Nucleation of superconductivity at a surface in a reversing magnetic field

The linearized Ginzburg–Landau operator H = −∂²/∂x² + (−i∂/∂y − A(x))² + V(x) acts in the continuum half-plane, with ∂ψ/∂x = 0 at x = 0. The field B = A′ is −1 for 0 < x < 2, 0 for 2 < x < 3.5 and 1 for x > 3.5, and A(0) = 0. V is −0.5 for 0 < x < 2, and otherwise 0. Enclose E, the bottom of the spectrum.

Bounds are rounded outwards (lower ones down, upper ones up), and the least values of G and the parabolas' minima are rounded down. Gaps come from the printed numbers.

Here A = −x, −2 and x − 5.5 in turn. For ψ = e^(iky)f(x), the potential for f is (A − k)² + V, with lowest level E(k).

From above, take f = 15 − 2x − x² on 0 < x < 3, and 0 elsewhere.
x | ∫f² | ∫f′² | ∫Af² | ∫A²f²
0 to 2 | 4246/15 | 104/3 | −3334/15 | 26728/105
2 to 3 | 263/15 | 148/3 | −526/15 | 1052/15
The best k is ⟨A⟩ ≈ −0.856066, with energy 0.2794 + 1.0801 − 0.7328 − 0.4708 (the last from V), so E ≤ 0.156.

At k = −0.8, for any continuous F, expanding ∫(f′ + Ff)² ≥ 0 bounds E(k) by the least of G = F′ − F² + (A + 0.8)² + V.
x | F | G | least
0 to 0.25 | 0.2x | 0.34 − 1.6x + 0.96x² | 0.000
0.25 to 0.5 | −0.06 + 0.44x | 0.5764 − 1.5472x + 0.8064x² | 0.004
0.5 to 0.75 | −0.12 + 0.56x | 0.6856 − 1.4656x + 0.6864x² | −0.028
0.75 to 1 | −0.21 + 0.68x | 0.7759 − 1.3144x + 0.5376x² | −0.001
1 to 1.25 | −0.21 + 0.68x | 0.7759 − 1.3144x + 0.5376x² | −0.028
1.25 to 1.5 | −0.21 + 0.68x | 0.7759 − 1.3144x + 0.5376x² | −0.028
1.5 to 1.75 | −0.15 + 0.64x | 0.7575 − 1.408x + 0.5904x² | −0.027
1.75 to 2 | 0.06 + 0.52x | 0.6564 − 1.6624x + 0.7296x² | −0.019
2 to 2.25 | 1.58 − 0.24x | −1.2964 + 0.7584x − 0.0576x² | −0.010
2.25 to 2.5 | 1.85 − 0.36x | −2.3425 + 1.332x − 0.1296x² | −0.002
2.5 to 2.75 | 2.35 − 0.56x | −4.6425 + 2.632x − 0.3136x² | −0.023
2.75 to 3 | 3.01 − 0.8x | −8.4201 + 4.816x − 0.64x² | −0.017
3 to 3.25 | 3.85 − 1.08x | −14.4625 + 8.316x − 1.1664x² | −0.013
3.25 to 3.5 | 4.63 − 1.32x | −21.3169 + 12.2232x − 1.7424x² | 0.004
above 3.5 | −1.39 + 0.4x | 20.5579 − 8.288x + 0.84x² | 0.114
The boundary term has the right sign, as F(0) = 0 ≥ 0, so E(−0.8) ≥ −0.028, against an uncertified estimate of 0.073.

Outside −4.5 ≤ k ≤ 2.5, |A − k| ≥ 2.5 for 0 ≤ x ≤ 3.5. Any zero of A − k then has 2.5 magnetic lengths of uniform field on each side. Cut out with Neumann ends, that oscillator starts above 0.98|B|, and the potential is higher everywhere else, so E(k) ≥ 0.98. In between, E(k) − k² is a minimum of functions linear in k, so it's concave and lies above its chords. Fine step potentials bound E(k) at each node:
k | E(k) ≥ | parabola below E back to the last node (rounded) | its minimum
−4.5 | 7.207 | – | –
−1.7 | 0.210 | k² + 3.7011k + 3.6118 | 0.187 at −1.85
−1.3 | 0.139 | k² + 2.8225k + 2.1183 | 0.126 at −1.41
−1 | 0.086 | k² + 2.1233k + 1.2093 | 0.082 at −1.06
−0.87 | 0.074 | k² + 1.7777k + 0.8637 | 0.073 at −0.89
−0.8 | 0.072 | k² + 1.6414k + 0.7451 | 0.071 at −0.821
−0.74 | 0.075 | k² + 1.5900k + 0.7040 | 0.071 at −0.795
−0.5 | 0.127 | k² + 1.4567k + 0.6053 | 0.074 at −0.73
0.6 | 0.999 | k² + 0.6927k + 0.2234 | 0.103 at −0.35
2.5 | 0.999 | k² − 3.1000k + 2.4990 | 0.096 at 1.55
The weakest stretch, −0.87 to −0.8, gives E ≥ 0.071.

Finite elements at k = −0.814 give E ≤ 0.072778. Adding nodes where the bound is weakest, with each E(k) bounded to five places:
nodes | weakest k | lower | gap/max abs(B) | seconds
2 | −0.56 | −8.4 | 8.5 | 0.5
4 | −1.73 | −0.46 | 0.53 | 0.7
7 | −0.79 | 0.042 | 0.031 | 1
11 | −0.81 | 0.07260 | 1.8e-4 | 2
12 | −0.81 | 0.072702 | 7.6e-5 | 2
With 12 nodes, the parabolas stay above the unrounded upper bound outside [−0.83, −0.74], so any minimizing k lies there.

At k = −0.814, ⟨x⟩ ≈ 0.84, ⟨(A − k)²⟩ ≈ 0.307 and E″ ≈ 0.94, and the regions hold 0.9506, 0.0456 and 0.0038 of the state (uncertified). The band dips at least 0.927 below the bulk Landau level 1.